Entropy of a four-state model with exclusions up to second neighbours on the square lattice

Each site of the infinite square lattice is in one of the states a, b, c, d. Nearest neighbours may not form the pairs bd, cd or dd, and diagonal neighbours may not form the pairs ab, bb, bd or dd, in either order. All allowed configurations have weight 1. Bound κ = lim Z^(1/N), where Z sums these weights on a rectangle of N sites with free boundaries. The entropy per site is ln κ.

Bounds are rounded outwards (lower ones down, upper ones up). Gaps and percentages come from the printed numbers.

Let λₙ and μₙ be the growth factors of Z per row on an open strip and on a cylinder, with rows of n sites. Building Z column by column instead uses a matrix S that is symmetric, because the weights are mirror symmetric. Rayleigh's principle for S, with half of a strip as trial vector, gives κ^(n−m) ≥ λₙ/λₘ for odd m < n, and tr Sⁿ gives κⁿ ≤ μₙ for even n (Calkin–Wilf).

Each growth factor is the top eigenvalue of a transfer matrix T. Rows equivalent under spatial symmetry form one class, as do those joined by a slash, which continue alike. Entry (i, j) sums the weights of all rows of class j that can follow one of class i. Rows that are forbidden, or that nothing can follow, are left out.

Strip of 1, on a, b/c, d: T = [1 2 1; 1 2 0; 1 0 0] has the characteristic factor x³ − 3x² − x + 2, so λ₁ ≈ 3.1149.
Strip of 2, on aa, ab, ac, ad, bb, bc, cc: T = [1 0 2 2 0 0 1; 0 0 1 0 0 0 1; 1 1 2 1 0 1 1; 1 0 1 0 0 0 0; 0 0 0 0 0 0 1; 0 0 1 0 0 1 1; 1 2 2 0 1 2 1] maps (38, 17, 42, 15, 9, 21, 48) to (200, 90, 223, 80, 48, 111, 255), so 200/38 ≤ λ₂ ≤ 48/9. Numerically, λ₂ ≈ 5.3012. Closing it changes nothing, so μ₂ = λ₂.
Strip of 3, on aaa, aab/bab/bac, aac, aad, aba/abc, abb/bbb/bbc, aca, acb/bcb/bcc, acc, ada, bad, cac, cad, cbc, ccc, dad: T = [1 0 2 2 0 0 1 0 2 1 0 1 2 0 1 1; 0 0 0 0 0 0 1 0 2 0 0 0 0 0 1 0; 1 0 2 1 0 0 1 0 2 1 0 1 1 0 1 0; 1 0 1 1 0 0 1 0 1 0 0 0 0 0 0 0; 0 0 0 0 0 0 0 0 0 0 0 1 0 0 1 0; 0 0 0 0 0 0 0 0 0 0 0 0 0 0 1 0; 1 5 2 2 0 0 1 5 2 0 2 1 2 0 1 1; 0 0 0 0 0 0 1 5 2 0 0 0 0 0 1 0; 1 5 2 1 0 0 1 5 2 0 1 1 1 0 1 0; 1 0 2 0 0 0 0 0 0 0 0 1 0 0 0 0; 0 0 0 0 0 0 1 0 1 0 0 0 0 0 0 0; 1 0 2 0 3 0 1 0 2 1 0 1 0 1 1 0; 1 0 1 0 0 0 1 0 1 0 0 0 0 0 0 0; 0 0 0 0 0 0 0 0 0 0 0 1 0 1 1 0; 1 5 2 0 3 5 1 5 2 0 0 1 0 1 1 0; 1 0 0 0 0 0 1 0 0 0 0 0 0 0 0 0] maps (129, 65, 117, 58, 26, 16, 204, 111, 190, 40, 33, 117, 53, 28, 193, 28) to (1547, 777, 1408, 698, 310, 193, 2453, 1332, 2281, 480, 394, 1403, 640, 338, 2323, 333), so 333/28 ≤ λ₃ ≤ 640/53. Numerically, λ₃ ≈ 12.009.
Cylinder of 3, on aaa, aab/abc, aac, aad, abb/bbb/bbc, acc, bcc, ccc: T = [1 0 3 3 0 3 0 1; 0 0 0 0 0 1 0 1; 1 0 3 2 0 3 0 1; 1 0 2 0 0 1 0 0; 0 0 0 0 0 0 0 1; 1 3 3 1 0 3 1 1; 0 0 0 0 0 1 1 1; 1 9 3 0 7 3 3 1] maps (29, 7, 27, 12, 4, 29, 8, 37) to (270, 66, 258, 112, 37, 275, 74, 349), so 37/4 ≤ μ₃ ≤ 258/27. Numerically, μ₃ ≈ 9.4572.
Cylinder of 4, on aaaa, aaab/aabc/abab/abac/abcb/abcc, aaac, aaad, aabb/abbb/abbc/bbbb/bbbc/bbcc, aacc, abad, acac, acad, acbc/bcbc/bccc, accc, adad, cccc: T = [1 0 4 4 0 4 0 2 4 0 4 2 1; 0 0 0 0 0 0 0 1 0 0 2 0 1; 1 0 4 3 0 4 0 2 3 0 4 1 1; 1 0 3 1 0 2 0 1 0 0 1 0 0; 0 0 0 0 0 0 0 0 0 0 0 0 1; 1 0 4 2 0 4 0 2 2 0 4 0 1; 0 0 0 0 0 0 0 1 0 0 1 0 0; 1 15 4 2 0 4 2 2 2 5 4 1 1; 1 0 3 0 0 2 0 1 0 0 1 0 0; 0 0 0 0 0 0 0 1 0 5 2 0 1; 1 15 4 1 0 4 1 2 1 5 4 0 1; 1 0 2 0 0 0 0 1 0 0 0 0 0; 1 30 4 0 25 4 0 2 0 10 4 0 1] maps (114, 27, 108, 47, 8, 102, 13, 134, 45, 36, 127, 23, 161) to (2305, 549, 2190, 950, 161, 2075, 261, 2709, 903, 729, 2581, 464, 3261), so 903/45 ≤ μ₄ ≤ 2075/102. Numerically, μ₄ ≈ 20.278.

Each eigenvalue lies between a Rayleigh quotient and the largest ratio (Tv)ᵢ/vᵢ of a positive vector (Collatz–Wielandt), and what follows uses those enclosures unrounded, or the exact values. The table takes the best m, and gives the least gap so far in ln κ over the entropy, Δ ≈ 0.747 per site. The time at n = 5 includes finding μ₅.
n | m | κ ≥ | κ ≤ | gap/Δ | time
2 | 1 | 1.7018 | 2.3025 | 40% | <0.01 s
3 | 1 | 1.9635 | – | 21% | <0.01 s
4 | 3 | 2.0351 | 2.1221 | 5.6% | <0.01 s
5 | 3 | 2.0838 | – | 2.4% | 0.01 s
6 | 5 | 2.0968 | 2.1111 | 0.91% | 0.05 s
7 | 5 | 2.1053 | – | 0.37% | 0.06 s
8 | 7 | 2.10773 | 2.11012 | 0.15% | 2 s
9 | 7 | 2.10918 | – | 0.060% | 2 s

Parity matters here: λ₃/λ₂ = 2.265 exceeds κ. The trial vector may also weight the states a, b, c, d along each side of the strip: (3, 1, 3, 1) lifts √(λ₃/λ₁) from 1.9635 to 2.1039, and (3, 1, 3, 1) lifts √(λ₅/λ₃) from 2.08383 to 2.10928.

Altogether 2.10928 ≤ κ ≤ 2.11012, so 0.74634 ≤ ln κ ≤ 0.74675. Averaging each interaction independently, like Pauling, gives κ ≈ 4 × (11/16)² × 25/64 = 0.73853, whose logarithm lies 140% of Δ below the lower bound.